Lowest energy at 4 flux quanta per cell in a hexagonal lattice with plane group p3

A spinless charge in the infinite plane has H = (−i∇ − A)² + V, with

V = −0.1 C₁ − 0.1 C₂
C₁ = sin x − sin y − sin(x − y)
C₂ = cos(3x − y) + cos(2x − 3y) + cos(x + 2y)

The coordinates are the phases bᵢ·r of the cell's reciprocal basis, so ∇² = ∂x² + ∂x∂y + ∂y², with energies in units of ħ²b₁²/2m. Reciprocal vectors G = (h, j) have integer entries, and |G|² = h² + hj + j². Lengths are in units of 1/b₁. The field B = curl A is uniform, and B times the cell's area is 2π × 4. Bound the bottom E₀ of the spectrum.

Bounds are rounded outwards (lower ones down, upper ones up) unless marked ≈, and the factors exp(−X/2) and √(1 − exp(−X)) below are rounded up. Percentages come from the printed numbers.

The cell's area is 4π²/√0.75, so B ≈ 0.551329, and without V the Landau levels are (2n + 1)B. Term by term V ≥ −(0.1×3 + 0.1×3) = −0.6, and subdividing the cell proves V ≥ v = −0.441. Hence E₀ ≥ B + v ≥ 0.110. By the diamagnetic inequality, E₀ is also at least its value with no field, which plane waves put above −0.018. To mix the two, let K = (−i∇ − A)² ≥ B and write H = 0.9K + (0.1K + V). The bracket is at least the bottom of −0.1∇² + V, which plane waves put above −0.131. So E₀ ≥ 0.9B − 0.131 ≥ 0.365, better than either.

Let P project on the lowest Landau level. It turns a wave exp(iG·r) into exp(−X/2) times a unitary, with X = |G|²/2B. These are the waves of V and V²:

wave | G² | sum of coefficients' sizes ≤ | X | exp(−X/2) ≤
C₁ | 1 | 3 | 0.907 | 0.636
C₂ | 7 | 3 | 6.35 | 0.042
C₃ = cos x + cos y + cos(x − y) | 1 | 3 | 0.907 | 0.636
C₄ = cos(2x − y) + cos(x − 2y) + cos(x + y) | 3 | 3 | 2.72 | 0.257
C₅ = sin(2x − y) − sin(x − 2y) − sin(x + y) | 3 | 3 | 2.72 | 0.257
C₆ = cos 2x + cos 2y + cos(2x − 2y) | 4 | 3 | 3.628 | 0.164
C₇ = sin 2x − sin 2y − sin(2x − 2y) | 4 | 3 | 3.628 | 0.164
C₈ = sin(3x − 2y) − sin(2x + y) − sin(x − 3y) | 7 | 3 | 6.35 | 0.042
C₉ = sin 3x − sin 3y − sin(3x − 3y) | 9 | 3 | 8.16 | 0.017
C₁₀ = sin(4x − 2y) − sin(2x − 4y) − sin(2x + 2y) | 12 | 3 | 10.9 | 0.005
C₁₁ = sin(4x − y) − sin(3x − 4y) − sin(x + 3y) | 13 | 3 | 11.8 | 0.003
C₁₂ = cos(5x − 4y) + cos(4x + y) + cos(x − 5y) | 21 | 3 | 19.0 | 0.001
C₁₃ = cos(6x − 2y) + cos(4x − 6y) + cos(2x + 4y) | 28 | 3 | 25.4 | 0.001

So ‖PVP‖ ≤ 0.3×0.636 + 0.3×0.042 = 0.2034. Each wave leaks out of the level with amplitude √(1 − exp(−X)), so the squared coupling to higher levels is at most (0.3×0.773 + 0.3×1)² ≤ 0.2830. It's also at most ‖PV²P‖, and
V² = 0.03 + 0.01 C₂ − 0.01 C₃ + 0.01 C₄ − 0.01 C₅ − 0.005 C₆ + 0.01 C₇ + 0.01 C₈ − 0.01 C₉ − 0.01 C₁₀ + 0.01 C₁₁ + 0.01 C₁₂ + 0.005 C₁₃
makes that at most 0.03 + 0.03×0.042 + 0.03×0.636 + 0.03×0.257 + 0.03×0.257 + 0.015×0.164 + 0.03×0.164 + 0.03×0.042 + 0.03×0.017 + 0.03×0.005 + 0.03×0.003 + 0.03×0.001 + 0.015×0.001 ≤ 0.0752. The two blocks of H are at least B − 0.2034 ≥ 0.3479 and 3B + v ≥ 1.2129. The 2×2 matrix with that diagonal and squared coupling 0.0752 gives E₀ ≥ 0.268, which is no improvement. From above, the level's Gaussian state damps each wave by exp(−X). Centred at (2/3, 4/3)π, where C₁ ≈ 2.60 and C₂ ≈ −1.50, it gives E₀ ≤ 0.447.

The unitaries for (1, 0) and (0, 1) commute up to exp(±2πi × 1/4), so they reduce to 4×4 clock and shift matrices, times phases exp(iθ₁) and exp(iθ₂). Now let P keep N levels. At each θ, Ritz's method gives an upper bound. Any E < (2N + 1)B + v is a lower one if no eigenvalue falls below it on subtracting [PV²P − (PVP)²]/[(2N + 1)B + v − E] (Schur). The best state's energy is stationary in θ, so a grid of half-spacing δ misses it by at most ½Σ|V(G)|(|h| + |j|)²δ² ≈ 2.80δ², an allowance that the lower bounds include.

N | (2N + 1)B + v | E₀ ≥ | E₀ ≤ | width/(B − E₀) | allowance for θ | time
1 | 1.21 | 0.409 | 0.443 | 29% | 0.00059 | 1.7 s
2 | 2.32 | 0.4259 | 0.4359 | 8.4% | 0.00059 | 1.9 s
4 | 4.52 | 0.4306 | 0.4347 | 3.5% | 0.00059 | 2.0 s
8 | 8.93 | 0.4319 | 0.4331 | 1.0% | 0.00059 | 3.6 s
20 | 22.16 | 0.43202 | 0.43262 | 0.51% | 0.00059 | 15 s

So 0.43202 ≤ E₀ ≤ 0.43262, and the lattice lowers the energy by between 0.11870 and 0.11931. The table's percentages take B − E₀ as 0.11870. The lowest level's upper bound alone finds 91% of the proved 0.11870. At other fields:

flux quanta | B | E₀ | B − E₀
0 | 0 | [−0.018, −0.017] | [0.017, 0.018]
2 | 0.2757 | [0.198, 0.202] | [0.073, 0.078]
4 | 0.551329 | [0.43202, 0.43262] | [0.11870, 0.11931]
8 | 1.1027 | [0.933, 0.934] | [0.168, 0.170]